A four-state model of the dipole moment μ_z of ClBS, bounded by hand

ClBS is linear, in the order Cl–B–S along z. It has Cl–B = 1.69 Å and B–S = 1.62 Å. Take the Coulomb Hamiltonian Ĥ of 6 electrons (32 more are frozen) in 8 orbitals: 11σ² 4π⁴ of Hartree–Fock (RHF) in cc-pVDZ, and the span of their 5 most occupied MP2 natural virtuals. A is the dipole moment μ_z, Σqz over all charges q, about the centre of nuclear charge (in D).

Keep only the RHF determinant Φ and the normalized parts 4π² → 5π² of ĤΦ, 4π → 5π of AΦ and 11σ 4π → 5π 12σ of ĤΦ. In that order, rounding defines a finite model. With rows separated by semicolons, the energy above Φ's, in 0.01 Eh, is
H = [0, 17, 0, 18; 17, 99, 5, 19; 0, 5, 55, 1; 18, 19, 1, 132],
and A = −2.009 + 0.1B, with
B = [0, 0, 72, 0; 0, 19, 86, 0; 72, 86, 9, 40; 0, 0, 40, 12].
Enclose ⟨B⟩ in the lowest eigenvector ψ of H, whose eigenvalue is E₀. Bounds are rounded outwards.

The bounds on s² and 2sΔ, and the second proof's energy U, are rounded up before they are used. Widths and the percentage come from the printed numbers.

Without its first row and column, H has Gershgorin discs that start at 99 − 5 − 19 = 75, 55 − 5 − 1 = 49 and 132 − 19 − 1 = 112. By interlacing, its second eigenvalue is at least β = 49. The discs of B give −189 ≤ B ≤ 207. A trial vector with mean energy U and variance σ² is within an angle of ψ whose sine s obeys s² ≤ σ²/(σ² + (β − U)²). If B has mean b and variance Δ² in it, splitting ψ along and across it gives b − 2sΔ − s²(b + 189) ≤ ⟨B⟩ ≤ b + 2sΔ + s²(207 − b).

Φ itself has U = b = 0, σ² = 17² + 18² = 613 and Δ² = 72² = 5184. So s² ≤ 613/(613 + 49²) ≈ 0.204, 2sΔ ≤ 65.1, and ⟨B⟩ lies in [−104, 108].

First-order perturbation theory gives (1, −17/99, 0/55, −18/132), and 20 times that rounds to v = (20, −3, 0, −3). Then v·v = 418, Hv = (−105, −14, −18, −93) and Bv = (0, −57, 1062, −36), so U = −1779/418 ≈ −4.2560, σ² = 20194/418 − U² ≈ 30.198, b = 279/418 ≈ 0.667 and Δ² = 1132389/418 − b² ≈ 2709. So s² ≤ 30.198/(30.198 + 53.256²) ≈ 0.0106, 2sΔ ≤ 10.8, and ⟨B⟩ lies in [−13, 14].

Correcting each entry but the first by its residual over H_ii − U gives (20, −3 + 26.8/103.3, 18/59.3, −3 + 105.8/136.3), and 5 times that rounds to v = (100, −14, 2, −11). Then v·v = 10321, Hv = (−436, 115, 29, 84) and Bv = (144, −94, 5574, −52), so U = −46076/10321 ≈ −4.464296, σ² = 211218/10321 − U² ≈ 0.53494, b = 27436/10321 ≈ 2.658 and Δ² = 31101752/10321 − b² ≈ 3006. So s² ≤ 0.53494/(0.53494 + 53.464²) ≈ 0.000188, 2sΔ ≤ 1.51, and ⟨B⟩ lies in [1.1, 4.3].

A second proof needs no gap. If H + λB − L is positive, its mean in ψ gives λ⟨B⟩ ≥ L − E₀ ≥ L − U, with U = −4.4642 from the last v. Each L is just under the lowest eigenvalue of H + λB, found numerically, at the best of 12 round λ of each sign. For λ = 0.01 and L = −4.4542 that matrix is [4.4542, 17, 0.72, 18; 17, 103.6442, 5.86, 19; 0.72, 5.86, 59.5442, 1.4; 18, 19, 1.4, 136.5742]. Eliminating from the last row up, exactly but shown rounded, leaves [2.08186, 14.49587, 0.53548; 14.49587, 101.00095, 5.66523; 0.53548, 5.66523, 59.52985], then [2.07705, 14.44491; 14.44491, 100.46181], and finally 2.07705 − 14.44491²/100.46181 ≈ 8×10⁻⁵. All pivots are positive, so ⟨B⟩ ≥ (−4.4542 + 4.4642)/0.01 = 1.

For λ = −0.01 and L = −4.4947 that matrix is [4.4947, 17, −0.72, 18; 17, 103.3047, 4.14, 19; −0.72, 4.14, 59.4047, 0.6; 18, 19, 0.6, 136.3747]. Eliminating from the last row up, exactly but shown rounded, leaves [2.11889, 14.4922, −0.79919; 14.4922, 100.65758, 4.05641; −0.79919, 4.05641, 59.40206], then [2.10814, 14.54678; 14.54678, 100.38058], and finally 2.10814 − 14.54678²/100.38058 ≈ 8×10⁻⁵. All pivots are positive, so ⟨B⟩ ≤ (−4.4947 + 4.4642)/(−0.01) = 3.05.

The second proof's interval is 1.6 times narrower than the first proof's best. Together they put ⟨B⟩ in [1.1, 3.05], and this model's ⟨A⟩ in [−1.899, −1.704] D. Diagonalization (uncertified) gives E₀ = −4.4694, a second eigenvalue of 54.5 against β = 49, and ⟨B⟩ = 2.026, of whose size the width is 96%. With all ¹A₁ states of these orbitals, ⟨A⟩ would be −1.96; the bounds cover neither the truncation nor the rounding.